A ±J spin glass on the honeycomb lattice, repeating every 24 sites

The infinite honeycomb lattice consists of the integer points (x, y) with x − y not divisible by 3, with metric R² = x² + xy + y². Spins σ = ±1 have H = −Σ J σσ′, with bonds on the pairs at R² = 1. The couplings have periods (4,4) and (−3,6). A cell's sites are a (1,0), b (0,1), c (2,1), d (0,2), e (1,2), f (3,2), g (−1,3), h (1,3), i (2,3), j (4,3), k (−1,4), l (0,4), m (2,4), n (3,4), o (−2,5), p (0,5), q (1,5), r (3,5), s (−1,6), t (1,6), u (2,6), v (0,7), w (2,7), x (1,8). Two letters name a bond, which may cross into the next cell. Unless listed, J = 1.

Sample 1: J = −1 on bd, br, dg, eh, fx, gw, hi, hl, im, lp, mq, wx.
Sample 2: J = −1 on ab, ao, ce, fx, jn, kl, mn, nr, pq, ru, tu, uw, wx.
Sample 3: J = −1 on gw, kl, mn, uw.
Sample 4: J = −1 on ao, as, cv, hl, im, jn, jo, kl, mn, nr, tu.

Bound each sample's ground-state energy per cell, E₀, over all configurations of the infinite lattice.

Per cell, E = −S + 2W, where S is the sum of the strengths |J|, and W is that sum over the broken (positive) terms. A loop with a negative product of J is frustrated: it must break a bond. If such loops are weighted so that those through each term add to at most its strength, their total weight is at most W. Those tried here repeat no letter, and loops must close in the infinite lattice.

Sample 1 has S = 36. Its shortest candidates have 6 terms (abdecs, abrnjo, aoklps, dehlkg, himqpl, mnrutq), and the best weights give W ≥ 3.
The certificate puts weight 1/2 on aoklps, abdecs, abrnjo, dehlkg, himqpl, mnrutq. So E₀ ≥ −36 + 2·3 = −30.
Setting σ = +1 only on a, b, g, h, j, k, l, m, n, o, x breaks as, hl, nr, so W = 3 and E₀ = −30.

Sample 2 has S = 36. Its shortest candidates have 6 terms (cehifv, cspqtv, dehlkg, fimnjx, gkojxw, himqpl), and the best weights give W ≥ 3.
The certificate puts weight 1 on cspqtv, dehlkg, fimnjx. So E₀ ≥ −36 + 2·3 = −30.
Setting σ = −1 only on a, c, l, n, p, s, u, x breaks cv, hl, jx, so W = 3 and E₀ = −30. A ground state can break terms with spare strength only at zero density, and here these are ab, ao, as, bd, br, ce, fv, gw, hi, jo, ko, lp, mq, nr, ru, tu, uw, wx.

Sample 3 has S = 36. Its shortest candidates have 6 terms (aoklps, dehlkg, fimnjx, fvtuwx, gkojxw, mnrutq), and the best weights give W ≥ 3.
The certificate puts weight 1/2 on aoklps, dehlkg, fvtuwx, fimnjx, gkojxw, mnrutq. So E₀ ≥ −36 + 2·3 = −30.
Setting σ = +1 only on w breaks kl, mn, wx, so W = 3 and E₀ = −30.

Sample 4 has S = 36. Its shortest candidates have 6 terms (abdecs, aoklps, cehifv, cspqtv, fimnjx, fvtuwx, gkojxw, mnrutq), and the best weights give W ≥ 4.
The certificate puts weight 1/2 on aoklps, abdecs, cspqtv, cehifv, fvtuwx, fimnjx, gkojxw, mnrutq. So E₀ ≥ −36 + 2·4 = −28.
Setting σ = −1 only on c, l, m, n, o, p, q, s, t breaks ce, ko, mn, tv, so W = 4 and E₀ = −28. Strength is spare on ab, ao, bd, br, de, dg, eh, gk, gw, hi, hl, im, jn, jo, kl, lp, mq, nr, pq, ru, uw.

All this took 0.7 s.